Ising model on the square lattice of alternating rows, with J₁, J₁′, J₁″, J₃ and h

The infinite square lattice of alternating rows consists of the integer points (x, y), of type A for even y and B for odd y, with metric R² = x² + y². Each site has a spin σ = ±1, and H = Σ J σᵢσⱼ − Σ h σᵢ, counting each pair once, with couplings labelled by symmetry class.

class | R² | example | pairs per site
1 | 1 | (0,0) to (0,1), A–B | 1
1′ | 1 | (0,0) to (1,0), A–A | 1/2
1″ | 1 | (0,1) to (1,1), B–B | 1/2
3 | 4 | (0,0) to (0,2), A–A, ends share 1 class-1 neighbour | 1/2

Bound the ground-state energy per site, E₀, for (J₁, J₁′, J₁″, J₃, h) = (−8, 6, −6, 5, 3), (8, −4, 5, 4, 1), (3, −2, 1, 1, 1) and (−3, 1, 3, −1, 1).

With spatial averages M = ⟨σ⟩ and C = ⟨σᵢσⱼ⟩, the energy per site is E = J₁C₁ + (1/2)J₁′C₁′ + (1/2)J₁″C₁″ + (1/2)J₃C₃ − (1/2)hM_A − (1/2)hM_B. An inequality that holds in every state of a small cluster can be averaged over all the cluster's symmetry images. That makes it a linear constraint on these moments in any configuration, periodic or not. Below, a, b, c, … are the values on a cluster's sites, in order, and brackets give the classes of their pairs. Each step adds a constraint that the last optimum violates, and minimizes E again. The steps were picked from a wider search, with the final certificate known.

For (−8, 6, −6, 5, 3), E = −(3/2)M_A − (3/2)M_B − 8C₁ + 3C₁′ − 3C₁″ + (5/2)C₃. Term by term, E ≥ −39/2 at the moments (M_A, M_B, C₁, C₁′, C₁″, C₃) = (1, 1, 1, −1, 1, −1).
On the pair a (0,0), b (1,0) [types AA; in class 1′], L₁ = ⟨(1−a)(1−b)⟩ = 1 − 2M_A + C₁′ ≥ 0. It was −2 at the last optimum; now linear programming gives E ≥ −18 at (0, 1, 1, −1, 1, −1).
On (0,0), (0,1) [types AB; in class 1], L₂ = ⟨(1+a)(1−b)⟩ = 1 + M_A − M_B − C₁ ≥ 0. It was −1; now E ≥ −33/2 at (0, 0, 1, −1, 1, −1).
On the straight row a (0,0), b (0,1), c (0,2) [types ABA; ab, bc in class 1; ac in 3], ⟨(a−b+c)²⟩ = 3 − 4C₁ + 2C₃ ≥ 1, as the sum is odd, so L₃ = 1 − 2C₁ + C₃ ≥ 0. It was −2; now E ≥ −23/2 at (0, 0, 1, −1, 1, 1).
On the square a (1,0), b (1,1), c (0,1), d (0,0) [types ABBA; ab, cd in 1; da in 1′; bc in 1″], one of a = b, b = c, c = d, d ≠ a must fail. Their failure rates obey 2(1 − C₁)/2 + (1 − C₁″)/2 + (1 + C₁′)/2 ≥ 1, or L₄ = 2 − 2C₁ + C₁′ − C₁″ ≥ 0. It was −2; now E ≥ −10 at (0, 1, 0, −1, 1, −1).
The certificate is E + 10 = (3/4)L₁ + (5/2)L₃ + (3/2)L₄ + (3/2)(1 − M_B) + (3/4)(1 + C₁′) + (3/2)(1 − C₁″), in which no term is negative. From above, a search of periodic cells suggests σ = −1 only where 2x + y ≡ 0 mod 4 (4-site cell). Per cell 2 of 4, 2 of 2, 0 of 2 and 2 of 2 pairs are antiparallel, which matches the optimum, so E₀ = −10.
Relative to the ordering energy (a uniformly random configuration’s energy minus this one’s), 10, the gap went 95%, 80%, 65%, 15%, 0, and dropping one constraint reopens it to 15% (L₁), 35% (L₃) or 15% (L₄). For general couplings the multipliers are h/4 on L₁, J₃/2 on L₃, (−J₁ − J₃)/2 on L₄, h/2 on (1 − M_B), (2J₁ + 2J₁′ + 2J₃ − h)/4 on (1 + C₁′) and (J₁ − J₁″ + J₃)/2 on (1 − C₁″). Varying h alone, the proof holds for 0 ≤ h ≤ 6. Above 6 the structure is beaten by σ = +1 everywhere, with moments (1, 1, 1, 1, 1, 1).

For (8, −4, 5, 4, 1), E = −(1/2)M_A − (1/2)M_B + 8C₁ − 2C₁′ + (5/2)C₁″ + 2C₃. With L₁ to L₄, E ≥ −31/2 at (1, 1, −1, 1, −1, −1).
On the sites of L₂, L₅ = ⟨(1−a)(1−b)⟩ = 1 − M_A − M_B + C₁ ≥ 0. It was −2; now E ≥ −29/2 at (1, −1, −1, 1, −1, −1).
On (0,0), (0,2) [types AA; in class 3], L₆ = ⟨(1−a)(1−b)⟩ = 1 − 2M_A + C₃ ≥ 0. It was −2, but (0, 0, −1, 1, −1, −1) still reaches −29/2.
On the sites of L₃, (a+b+c)² ≥ 1 gives L₇ = 1 + 2C₁ + C₃ ≥ 0. It was −2; now E ≥ −21/2 at (1, −1, −1, 1, −1, 1).
On the square a (1,0), b (0,0), c (0,1), d (1,1) [types AABB; bc, da in 1; ab in 1′; cd in 1″], one of a = b, b ≠ c, c ≠ d, d ≠ a must fail. Their failure rates obey (1 − C₁′)/2 + 2(1 + C₁)/2 + (1 + C₁″)/2 ≥ 1, or L₈ = 2 + 2C₁ − C₁′ + C₁″ ≥ 0. It was −2; now E ≥ −7 at (0, 1, 0, 1, −1, −1).
On (0,1), (1,1) [types BB; in class 1″], L₉ = ⟨(1−a)(1−b)⟩ = 1 − 2M_B + C₁″ ≥ 0. It was −2; now E ≥ −27/4 at (1/2, 0, −1/2, 0, −1, 0).
The certificate is E + 27/4 = (1/4)L₅ + (1/8)L₆ + (15/8)L₇ + 2L₈ + (1/8)L₉ + (3/8)(1 + C₁″). Take σ = −1 only where 4x + y ≡ 0, 3, 5 mod 8 (8-site cell). Per cell 6 of 8, 2 of 4, 4 of 4 and 2 of 4 pairs are antiparallel, which matches the optimum, so E₀ = −27/4.
Relative to the ordering energy, 27/4, the gap went 130%, 115%, 115%, 56%, 3.7%, 0, and dropping one constraint reopens it to 3.7% (L₆), 56% (L₇), 56% (L₈) or 3.7% (L₉). Dropping just L₅ costs nothing. The simpler choice of σ = −1 only where x + y ≡ 0 mod 2 (4-site cell) has moments (0, 0, −1, −1, −1, 1), so the certificate's nonzero term is L₆ = 2, and it lies (1/8)·2 = 1/4 above the lower bound.

For (3, −2, 1, 1, 1), E = −(1/2)M_A − (1/2)M_B + 3C₁ − C₁′ + (1/2)C₁″ + (1/2)C₃. With L₁ to L₉, E ≥ −3 at (1, −1, −1, 1, 1, 1).
The certificate is E + 3 = (1/2)L₅ + (1/2)L₇ + (1/2)L₈ + (1/2)(1 + C₁) + (1/2)(1 − C₁′). Take σ = −1 on type A and σ = +1 on type B. Per cell 2 of 2, 0 of 1, 0 of 1 and 0 of 1 pairs are antiparallel, and the moments are (−1, 1, −1, 1, 1, 1), so E₀ = −3.
Relative to the ordering energy, 3, dropping one constraint reopens the gap to 33% (L₅), 33% (L₇) or 33% (L₈).

For (−3, 1, 3, −1, 1), E = −(1/2)M_A − (1/2)M_B − 3C₁ + (1/2)C₁′ + (3/2)C₁″ − (1/2)C₃. With L₁ to L₉, E ≥ −11/2 at (0, 0, 1, −1, −1, 1).
The certificate is E + 11/2 = (1/4)L₁ + (1/4)L₉ + 3(1 − C₁) + (1/4)(1 + C₁′) + (5/4)(1 + C₁″) + (1/2)(1 − C₃). Take σ = −1 only where x ≡ 0 mod 2 (4-site cell). Per cell 0 of 4, 2 of 2, 2 of 2 and 0 of 2 pairs are antiparallel, which matches the optimum, so E₀ = −11/2.
Relative to the ordering energy, 11/2, dropping one constraint reopens the gap to 9.1% (L₁). Dropping just L₉ costs nothing. For general couplings the multipliers are h/4 on L₁, h/4 on L₉, −J₁ on (1 − C₁), (2J₁′ − h)/4 on (1 + C₁′), (2J₁″ − h)/4 on (1 + C₁″) and −J₃/2 on (1 − C₃). Varying h alone, the proof holds for 0 ≤ h ≤ 2.

The searches whose results were kept took 0.4 s.